Casimir inequalities for a spin-½ Heisenberg strip with three sites, one triangle and two squares per cell

Each cell n ∈ ℤ has spins aₙ, bₙ and cₙ of length ½ (ħ = 1), and

H = Σₙ [4 (aₙ·bₙ + aₙ·cₙ + aₙ·aₙ₊₁ + cₙ·aₙ₊₂) − 3 (bₙ·cₙ + bₙ·bₙ₊₁)].

Bound the ground-state energy per cell, e, in exact rationals by adding angular momenta.

Bounds and percentage ranges are rounded outwards (lower ends down, upper ends up), but a fraction's decimal after ≈ is rounded to the nearest. The gap and percentages come from the printed bounds.

Averaged over n, let x = ⟨aₙ·bₙ⟩, y = ⟨aₙ·cₙ⟩, z = ⟨aₙ·aₙ₊₁⟩, u = ⟨bₙ·cₙ⟩, v = ⟨bₙ·bₙ₊₁⟩ and w = ⟨cₙ·aₙ₊₂⟩, so that e = 4x + 4y + 4z − 3u − 3v + 4w. A block here is two groups of spins, with one coupling inside each and one between them. The pairs in a group of total length A add up to [A(A + 1) − Σs(s + 1)]/2, and groups of lengths A ≥ B have a scalar product in [−B(A + 1), AB]. A block's lowest level is a linear inequality on the means, and a linear program combines these.

Single bonds give x ≥ −3/4, y ≥ −3/4, z ≥ −3/4, u ≤ 1/4, v ≤ 1/4 and w ≥ −3/4, so e ≥ −3 − 3 − 3 − 3/4 − 3/4 − 3 = −27/2 = −13.5.

Blocks of three spins:
- a₃·(c₁ + b₃) ≥ −½×(1 + 1), so x + w ≥ −1 (the last optimum had −3/2).
- a₁·(c₁ + a₂) ≥ −½×(1 + 1), so y + z ≥ −1 (was −3/2).
Then e = 4(x + w) + 4(y + z) − 3u − 3v ≥ −4 − 4 − 3/4 − 3/4 = −19/2 = −9.5. An optimal point is x = −1/2, y = −1/2, z = −1/2, u = 1/4, v = 1/4, w = −1/2.

Blocks of four spins:
- a₃·(c₁ + b₃ + c₃) ≥ −½×(3/2 + 1), so x + y + w ≥ −5/4 (was −3/2).
- a₃·(c₁ + a₂ + b₃) ≥ −½×(3/2 + 1), so x + z + w ≥ −5/4 (was −3/2).
- a₂·(a₁ + c₂ + a₃) ≥ −½×(3/2 + 1), so y + 2z ≥ −5/4 (was −3/2).
Then e = (8/3)(x + y + w) + (4/3)(x + z + w) + (4/3)(y + 2z) − 3u − 3v ≥ −10/3 − 5/3 − 5/3 − 3/4 − 3/4 = −49/6 ≈ −8.1667. An optimal point is x = −5/12, y = −5/12, z = −5/12, u = 1/4, v = 1/4, w = −5/12.

Blocks of five spins:
- a₃·(c₁ + a₂ + b₃ + c₃) ≥ −½×(2 + 1), so x + y + z + w ≥ −3/2 (was −5/3).
Then e = 4(x + y + z + w) − 3u − 3v ≥ −6 − 3/4 − 3/4 = −15/2 = −7.5. An optimal point is x = −3/4, y = −1/4, z = −1/4, u = 1/4, v = 1/4, w = −1/4. Such blocks of six gain nothing in x, y, z, u, v and w alone.

Bring in the uncoupled p = ⟨cₙ·aₙ₊₁⟩, q = ⟨cₙ·bₙ₊₁⟩ and r = ⟨aₙ·bₙ₊₁⟩, which must cancel in the end:
- With a₂ + a₃ of length 0 or 1, 2 (a₂ + a₃)·(c₁ + c₂ + b₃) + 5 a₂·a₃ is at least 0 − 15/4 = −15/4 or −5 + 5/4 = −15/4, so 2x + 2y + 5z + 2w + 4p + 2r ≥ −15/4.
- With a₁ + b₁ + c₁ of length ½ or 3/2, −3 b₂·(a₁ + b₁ + c₁) + a₁·b₁ + a₁·c₁ + b₁·c₁ is at least −3/4 − 3/4 = −3/2 or −9/4 + 3/4 = −3/2, so x + y + u − 3v − 3q − 3r ≥ −3/2.
- With a₂ + b₂ of length 0 or 1, −2 c₁·(a₂ + b₂) + a₂·b₂ is at least 0 − 3/4 = −3/4 or −1 + 1/4 = −3/4, so x − 2p − 2q ≥ −3/4.
- c₁·(a₁ + a₃) ≥ −½×(1 + 1), so y + w ≥ −1.
- (c₁ + a₂ + a₃)² ≥ 3/4 (spin ½ or more) puts its three pairs' sum at or above (3/4 − 3×3/4)/2, so z + w + p ≥ −3/4.
- With c₁ + b₂ of length 0 or 1, −2 b₁·(c₁ + b₂) + c₁·b₂ is at least 0 − 3/4 = −3/4 or −1 + 1/4 = −3/4, so −2u − 2v + q ≥ −3/4.
Then e = (133/46)(x + y + z + w) + (9/46)(2x + 2y + 5z + 2w + 4p + 2r) + (3/23)(x + y + u − 3v − 3q − 3r) + (3/23)(x + y + w) + (21/46)(x − 2p − 2q) + (21/46)(y + w) + (3/23)(z + w + p) − (12/23)u + (30/23)(−2u − 2v + q) ≥ −399/92 − 135/184 − 9/46 − 15/92 − 63/184 − 21/46 − 9/92 − 3/23 − 45/46 = −171/23 ≈ −7.4348. An optimal point is x = −1/4, y = −21/46, z = −1/4, u = 1/4, v = 21/92, w = −25/46, p = 1/23, q = 19/92, r = −2/23.

All two-group blocks of up to six among nine consecutive spins (ordered a₁, b₁, c₁, a₂, …), with 24 unknowns, give e ≥ −6.7687 from 22 inequalities, a separate certificate that is not printed. The uncoupled p, q and r were picked with hindsight, by trying subsets of the means in this program's certificate.

From above, take products of blocks in which two groups at full length are coupled to their least total spin. The projection theorem gives the moments, and a bond between blocks has their product. Periods of 1, 2 and 3 cells were searched.
- Single spins, repeated every two cells: point a₁, b₂, c₂ up and b₁, c₁, a₂ down. Then x = −1/4, y = −1/4, z = −1/4, u = 1/4, v = −1/4 and w = −1/4, so e ≤ −4.
- Pairs, repeated every two cells: couple a₂ with c₂ to a singlet, so that ⟨a₂·c₂⟩ = −3/4; point a₁ up and b₁, c₁, b₂ down. Then x = (−1/4 + 0)/2 = −1/8, y = (−1/4 − 3/4)/2 = −1/2, z = 0, u = (1/4 + 0)/2 = 1/8, v = 1/4 and w = (−1/4 + 0)/2 = −1/8, so e ≤ −33/8 = −4.125.
- Up to four spins, repeated every cell: couple b₁ + c₁ (spin 1) with a₁ to total spin ½, pointing up, so that, for example, ⟨a₁·b₁⟩ = −1/2, ⟨bᶻ₁⟩ = 1/3 and ⟨aᶻ₁⟩ = −1/6. Then x = −1/2, y = −1/2, z = 1/36, u = 1/4, v = 1/9 and w = −1/18, so e ≤ −187/36 ≈ −5.1944.

Numerically, weighted clusters of 13 spins certify e ≥ −6.239 (4 s for the best cluster tried), and a matrix-product state of bond dimension 32 certifies e ≤ −6.012 (2 s). The gap between the rational bounds −6.7687 (from all two-group blocks) and −187/36 is 1.57, about 26% of |e| ≈ 6.012. By the numerical bounds, the rational lower bound's own error is 33 to 49% of that gap.

The matrix-product state has x = −0.3321, y = −0.4033, z = −0.1638, u = 0.2107, v = 0.1418, w = −0.3396, p = 0.1129, q = 0.0238 and r = 0.0020 (uncertified). Its excess over −171/23 is the sum of each inequality's slack times its multiplier:

inequality | slack | multiplier | product
x + y + z + w ≥ −3/2 | 0.2612 | 133/46 | 0.7552
2x + 2y + 5z + 2w + 4p + 2r ≥ −15/4 | 1.2366 | 9/46 | 0.2419
x + y + u − 3v − 3q − 3r ≥ −3/2 | 0.4725 | 3/23 | 0.0616
x + y + w ≥ −5/4 | 0.1750 | 3/23 | 0.0228
x − 2p − 2q ≥ −3/4 | 0.1445 | 21/46 | 0.0660
y + w ≥ −1 | 0.2571 | 21/46 | 0.1174
z + w + p ≥ −3/4 | 0.3595 | 3/23 | 0.0469
u ≤ 1/4 | 0.0393 | 12/23 | 0.0205
−2u − 2v + q ≥ −3/4 | 0.0688 | 30/23 | 0.0897

These products, from the rounded means, add up to 1.4220.